Density-matrix bounds for oxirene (C₂H₂O) as the orbital space grows

The model geometry is planar C2v, with these bond lengths in Å: C1–C2 1.27; each C–O 1.48; C1–H1, C2–H2 1.08. Angle: H1–C1–C2 162°. H(M) is the Coulomb Hamiltonian of 10 electrons in the 5 highest filled orbitals of restricted Hartree–Fock/cc-pVDZ and the first M − 5 of their MP2 natural virtual orbitals, with 6 inner orbitals (4 a₁, 2 b₂) kept full. This finite model is defined by its integrals in double precision, and its lower bounds say nothing about the continuum.

Orbitals (C2v labels; main atomic weights; outer means beyond the valence shells):
1 (a₁): σ(C–C, C–H); C 2p 52%, H 1s 32%
2 (b₁): π(C–C, C–O); O 2p 61%, C 2p 38%
3 (b₂): σ(C–O); O 2p 64%, C 2p 26%
4 (a₁): σ(C–C, C–O); C 2p 48%, O 2p 43%
5 (b₁): π*(C–O); C 2p 61%, O 2p 38%
6 (a₂): π*(C1–C2); C 2p 99%
7 (b₂): mixed; C 2p 66%, O 2p 25%
8 (a₁): σ*(C–O); C 2p 35%, O 2p 34%, non-valence 17%
9 (b₁): outer O p
10 (b₂): σ*(C1–C2); C 2s 46%, C 2p 26%, non-valence 27%
11 (a₁): σ*(C–H); H 1s 35%, C 2s 22%, non-valence 33%

E(M) is its lowest singlet eigenvalue, in millihartree (mEh) from the Hartree–Fock determinant Φ, at −151.5942 hartree. How tight are the lower bounds at M = 6, 7, 8, 9, 10 and 11, and does a bound for one space hold in the next?

Energy bounds are rounded outwards (lower ones down, upper ones up), and the tabulated MP2, CCSD and CCSD(T) energies towards E. The gaps and percentages that follow come from the printed numbers, and are rounded up where marked ≤.

⟨H⟩ is linear in the one- and two-electron density matrices (the moments), so its minimum under conditions that every state obeys is a lower bound, here certified in interval arithmetic. The minimizing moments are called the optimum. With annihilators a, occupations n = a†a and their total N, ⟨B†B⟩ ≥ 0 for any linear combination B of monomials aa (D), a†a† (Q) or a†a (G). For aaa (T1) or a†aa (T2), the three-electron terms cancel in ⟨B†B + BB†⟩ ≥ 0. The moments are spin-invariant, and obey the sum rules ⟨X(N − 10)⟩ = ⟨XS_z⟩ = 0 for X = 1 or a†a.

The MP2 occupations of orbitals 6 to 11 are 0.040, 0.036, 0.028, 0.016, 0.011, 0.0084. Full CI gives the trial states Ψ, which are numerically exact.
M | determinants | totally symmetric singlet functions | distinct moments | E ≤
6 | C(6,5)² = 36 | 8 | 117 | −29.9910
7 | C(7,5)² = 441 | 58 | 197 | −55.0317
8 | C(8,5)² = 3,136 | 318 | 319 | −92.220
9 | C(9,5)² = 15,876 | 1,374 | 492 | −121.531
10 | C(10,5)² = 63,504 | 4,956 | 722 | −138.546
11 | C(11,5)² = 213,444 | 15,436 | 1,039 | −144.732

Lower bounds, each with its gap over the correlation energy −E(M) and its seconds:
M | DQ | DQG | DQG+T1 | DQG+T1+T2
6 | −29.9911 (≤ 0.00034%, 0.04) | −29.9911 (≤ 0.00034%, 0.08) | −29.9911 (≤ 0.00034%, 0.1) | −29.9911 (≤ 0.00034%, 0.4)
7 | −126.1 (129%, 0.07) | −56.582 (2.8%, 0.1) | −56.090 (1.9%, 0.3) | −55.0935 (0.11%, 1.2)
8 | −544 (490%, 0.08) | −99.20 (7.6%, 0.2) | −95.78 (3.9%, 0.4) | −92.838 (0.67%, 2.4)
9 | −829 (582%, 0.1) | −132.13 (8.7%, 0.4) | −126.49 (4.1%, 0.9) | −122.174 (0.53%, 6.4)
10 | −1149 (729%, 0.4) | −153.03 (10%, 0.6) | −145.29 (4.9%, 1.6) | −139.310 (0.55%, 15)
11 | −1475 (919%, 0.7) | −165.9 (15%, 1.1) | −154.54 (6.8%, 3.7) | −145.633 (0.62%, 37)
At M = 6 there are only two holes, for which Q is exact.

At M = 7 (moments are uncertified), the DQG optimum violates T1, for example on orbitals 3 [σ(C–O)], 4 [σ(C–C, C–O)] and 7 [mixed]. Take B₁ = a₄↑a₃↓a₃↑ and B₂ = a₇↓a₇↑a₄↑ (braces are anticommutators).
rounded mean of | Ψ | DQG
{B₁†, B₁} = n₃↑n₃↓n₄↑ + (1−n₃↑)(1−n₃↓)(1−n₄↑) = 1 − n₃↑ − n₃↓ − n₄↑ + n₃↑n₃↓ + n₃↑n₄↑ + n₃↓n₄↑ | 0.98448 | 0.98421
{B₂†, B₂} = n₄↑n₇↑n₇↓ + (1−n₄↑)(1−n₇↑)(1−n₇↓) | 0.01038 | 0.01005
{B₁†, B₂} = [n₄↑ + (1−n₄↑)]a†₃↑a†₃↓a₇↓a₇↑ = a†₃↑a†₃↓a₇↓a₇↑ | −0.09969 | −0.10101
In the last column the cross term's size exceeds the Cauchy–Schwarz limit √(0.98421×0.01005) = 0.09946. For B = B₁ + 9B₂, ⟨B†B + BB†⟩ = 0.98421 + 81×0.01005 − 18×0.10101 = −0.01992, against 0.03084 in Ψ. Alone, this 2×2 block gives E ≥ −56.571, closing 0.7% of the gap.

At M = 7, the DQG optimum violates T2, for example on orbitals 3 [σ(C–O)], 4 [σ(C–C, C–O)] and 7 [mixed]. Take B₁ = a†₇↓a₄↑a₃↓ and B₂ = a†₃↑a₇↑a₄↑.
rounded mean of | Ψ | DQG
{B₁†, B₁} = n₃↓n₄↑(1−n₇↓) + (1−n₃↓)(1−n₄↑)n₇↓ = n₇↓ + n₃↓n₄↑ − n₃↓n₇↓ − n₄↑n₇↓ | 0.9810 | 0.9808
{B₂†, B₂} = (1−n₃↑)n₄↑n₇↑ + n₃↑(1−n₄↑)(1−n₇↑) | 0.0104 | 0.0099
{B₁†, B₂} = −[n₄↑ + (1−n₄↑)]a†₃↑a†₃↓a₇↓a₇↑ = −a†₃↑a†₃↓a₇↓a₇↑ | 0.0997 | 0.1010
In the last column the cross term's size exceeds the Cauchy–Schwarz limit √(0.9808×0.0099) = 0.0985. For B = B₁ − 9B₂, ⟨B†B + BB†⟩ = 0.9808 + 81×0.0099 − 18×0.1010 = −0.0353, against 0.0288 in Ψ. Alone, this 2×2 block gives E ≥ −56.520, closing 4.0% of the gap.

At M = 8, the DQG optimum violates T1, for example on orbitals 3 [σ(C–O)], 6 [π*(C1–C2)] and 7 [mixed]. For B = a₇↑a₆↑a₃↑, {B†, B} = n₃↑n₆↑n₇↑ + (1−n₃↑)(1−n₆↑)(1−n₇↑) = 1 − n₃↑ − n₆↑ − n₇↑ + n₃↑n₆↑ + n₃↑n₇↑ + n₆↑n₇↑ has the mean 0.0026 in Ψ, but −0.0019 in that optimum. Alone, this inequality gives E ≥ −99.17, closing 0.4% of the gap.

At M = 8, the DQG optimum violates T2, for example on orbitals 3 [σ(C–O)], 5 [π*(C–O)], 6 [π*(C1–C2)], 7 [mixed] and 8 [σ*(C–O)]. Take B₁ = a†₆↓a₈↓a₇↑ and B₂ = a†₅↑a₇↑a₃↑.
rounded mean of | Ψ | DQG
{B₁†, B₁} = (1−n₆↓)n₇↑n₈↓ + n₆↓(1−n₇↑)(1−n₈↓) = n₆↓ − n₆↓n₇↑ − n₆↓n₈↓ + n₇↑n₈↓ | 0.0413 | 0.0362
{B₂†, B₂} = n₃↑(1−n₅↑)n₇↑ + (1−n₃↑)n₅↑(1−n₇↑) | 0.0025 | −0.0008
{B₁†, B₂} = −[n₇↑ + (1−n₇↑)]a†₅↑a†₈↓a₆↓a₃↑ = −a†₅↑a†₈↓a₆↓a₃↑ | −0.0022 | −0.0088
The last column's −0.0008 for B₂ is already impossible, and the cross term makes it worse. For B = B₁ + 3B₂, ⟨B†B + BB†⟩ = 0.0362 − 9×0.0008 − 6×0.0088 = −0.0238, against 0.0506 in Ψ. Alone, this 2×2 block gives E ≥ −99.11, closing 1.3% of the gap.

The best bounds enclose the fall in E at each step. The last two columns name the first trial state that lies below the smaller space's lower bound.
step | at least | at most | undercuts DQG | undercuts DQ
6 → 7 | −29.9911 − (−55.0317) = 25.0406 | −29.9910 − (−55.0935) = 25.1025 | M = 7 | M = 7
7 → 8 | −55.0935 − (−92.220) = 37.1265 | −55.0317 − (−92.838) = 37.8063 | M = 8 | M = 10
8 → 9 | −92.838 − (−121.531) = 28.693 | −92.220 − (−122.174) = 29.954 | M = 9 | none here
9 → 10 | −122.174 − (−138.546) = 16.372 | −121.531 − (−139.310) = 17.779 | M = 10 | none here
10 → 11 | −139.310 − (−144.732) = 5.422 | −138.546 − (−145.633) = 7.087 | none here | none here
So a bound does not carry over: the best one for M = 6, 7, 8, 9 or 10 is provably false in the next space.

Floating-point approximations, and the side of E(M) on which the bounds put them:
M | MP2 | CCSD | CCSD(T)
6 | −15.9 above | −29.9911 undecided | −29.9911 undecided
7 | −36.7 above | −54.80 above | −54.939 above
8 | −69.7 above | −91.39 above | −91.89 above
9 | −104.1 above | −120.19 above | −120.87 above
10 | −123.5 above | −136.64 above | −137.74 above
11 | −129.5 above | −142.5 above | −143.90 above
With all 41 virtual orbitals, MP2 gives −252.4.